Sharing out the kinetic energy in H₅⁴⁺ as a piece of the square lattice

Nuclei 1–5, each of charge 1, are fixed in the xy plane at (0,0), (0,1), (0,2), (1,2) and (2,2). An electron in ℝ³, at distances r₁, …, r₅ from them, has H = −½Δ − 1/r₁ − … − 1/r₅ in atomic units. How well do fragments of fewer than 5 nuclei bound its ground energy E from below?

Bounds are rounded outwards (lower ones down, upper ones up). Gaps, and the percentages of them closed, come from the printed bounds.

The point group C₂v makes the sites within {1,5} and {2,4} equivalent. The distances are
site | to 1 | to 2 | to 3 | to 4 | to 5
1 | 0 | 1 | 2 | 2.24 | 2.83
2 | 1 | 0 | 1 | 1.41 | 2.24
3 | 2 | 1 | 0 | 1 | 2

If H is an average of Hamiltonians with charges on fewer sites, E is at least the average of their ground energies, since H's ground state is a trial state for each of these fragments. If each fragment's weight is shared among its images under C₂v, it's enough to match the total charges 2 on {1,5}, 2 on {2,4} and 1 on {3}. Single atoms do best with charge 5 each and the weights 2/5, 2/5 and 1/5, which gives E ≥ −12.5. For more sites, a search with linear programs picks weights, and charges in steps of 0.5. Pairs are certified in spheroidal coordinates, larger fragments by Birman–Schwinger.

With nearest-neighbour pairs:
−½Δ − 3/r₁ − 2/r₂ (sites 1 apart) ≥ −6.651, weight 2/3
−½Δ − 2/r₂ − 3/r₃ (sites 1 apart) ≥ −6.651, weight 1/3
The charges add up: (2/3)(3) = 2 on {1,5}; (2/3)(2) + (1/3)(2) = 2 on {2,4}; (1/3)(3) = 1 on {3}. So E ≥ −(2/3)(6.651) − (1/3)(6.651) ≥ −6.651.

With all pairs:
−½Δ − 2.5/r₁ − 2.5/r₃ (sites 2 apart) ≥ −4.528, weight 2/5
−½Δ − 2.5/r₁ − 2.5/r₄ (sites 2.24 apart) ≥ −4.344, weight 2/5
−½Δ − 2.5/r₂ − 2.5/r₄ (sites 1.41 apart) ≥ −5.267, weight 1/5
The charges add up: (2/5)(2.5) + (2/5)(2.5) = 2 on {1,5}; (2/5)(2.5) + (1/5)(5) = 2 on {2,4}; (2/5)(2.5) = 1 on {3}. So E ≥ −(2/5)(4.528) − (2/5)(4.344) − (1/5)(5.267) ≥ −4.603.

With triples:
−½Δ − 1.5/r₁ − 1.5/r₂ − 2/r₄ (sites 1, 2.24, 1.41 apart) ≥ −4.176, weight 8/23
−½Δ − 2/r₁ − 1.5/r₃ − 1.5/r₄ (sites 2, 2.24, 1 apart) ≥ −3.858, weight 12/23
−½Δ − 1.5/r₁ − 1.5/r₃ − 1.5/r₅ (sites 2, 2.83, 2 apart) ≥ −2.805, weight 2/23
−½Δ − 2/r₁ − 2/r₃ − 2/r₅ ≥ −4.173, weight 1/23
The charges add up: (8/23)(1.5) + (12/23)(2) + (2/23)(3) + (1/23)(4) = 2 on {1,5}; (8/23)(3.5) + (12/23)(1.5) = 2 on {2,4}; (12/23)(1.5) + (2/23)(1.5) + (1/23)(2) = 1 on {3}. So E ≥ −(8/23)(4.176) − (12/23)(3.858) − (2/23)(2.805) − (1/23)(4.173) ≥ −3.891.

With quadruples:
−½Δ − 1/r₁ − 1/r₂ − 0.5/r₃ − 1.5/r₄ (sites 1, 2, 2.24, 1, 1.41, 1 apart) ≥ −3.019, weight 4/17
−½Δ − 1/r₁ − 1/r₂ − 1/r₃ − 1.5/r₄ ≥ −3.599, weight 6/17
−½Δ − 1.5/r₁ − 1/r₂ − 1.5/r₃ − 2/r₅ (sites 1, 2, 2.83, 1, 2.24, 2 apart) ≥ −4.237, weight 6/17
−½Δ − 1.5/r₁ − 1.5/r₂ − 1.5/r₄ − 1.5/r₅ (sites 1, 2.24, 2.83, 1.41, 2.24, 1 apart) ≥ −4.570, weight 1/17
The charges add up: (4/17)(1) + (6/17)(1) + (6/17)(3.5) + (1/17)(3) = 2 on {1,5}; (4/17)(2.5) + (6/17)(2.5) + (6/17)(1) + (1/17)(3) = 2 on {2,4}; (4/17)(0.5) + (6/17)(1) + (6/17)(1.5) = 1 on {3}. So E ≥ −(4/17)(3.019) − (6/17)(3.599) − (6/17)(4.237) − (1/17)(4.570) ≥ −3.745.

All 5 nuclei together, with 13 Sturmian shells each, give −3.6293 ≤ E ≤ −3.6263 in 1.3 s. Gaps are measured from −3.6263.
fragments | site sets tried | lower | gap/(−E) | previous gap closed | added time
atoms | 3 | −12.5 | 245% | – | –
nearest-neighbour pairs | 2 | −6.651 | 83% | 66% | 0.1 s
all pairs | 6 | −4.603 | 27% | 68% | 0.2 s
triples | 6 | −3.891 | 7.3% | 73% | 15 s
quadruples | 3 | −3.745 | 3.3% | 55% | 16 s

By weight, the chosen pairs are 1.98 apart, against 1.67 over all 10 pairs. Searching again without one pair and its equivalents takes −4.603 to −5.026 for {1,3}, −4.755 for {2,4} and −4.727 for {1,4}. The pair bound lets each fragment choose its own state, with these uncertified moments:
state | ⟨−½Δ⟩ | ⟨1/r⟩ at 1,5 | ⟨1/r⟩ at 2,4 | ⟨1/r⟩ at 3
{1,3}, charges 2.5, 2.5 | 2.76 | 1.46 | – | 1.46
{1,4}, charges 2.5, 2.5 | 2.82 | 1.43 | 1.43 | –
{2,4}, charges 2.5, 2.5 | 2.80 | – | 1.61 | –
all 5 | 1.2 | 0.662 | 1.16 | 1.18
On average they pay 2.79 of kinetic energy for 7.39 of attraction, where the real state pays 1.2 for 4.8.

The nuclei repel by at least 6.955, so the −6.651 from nearest-neighbour pairs, unlike the atoms' bound, puts this geometry above −0.5, the energy of hydrogen and 4 distant bare nuclei.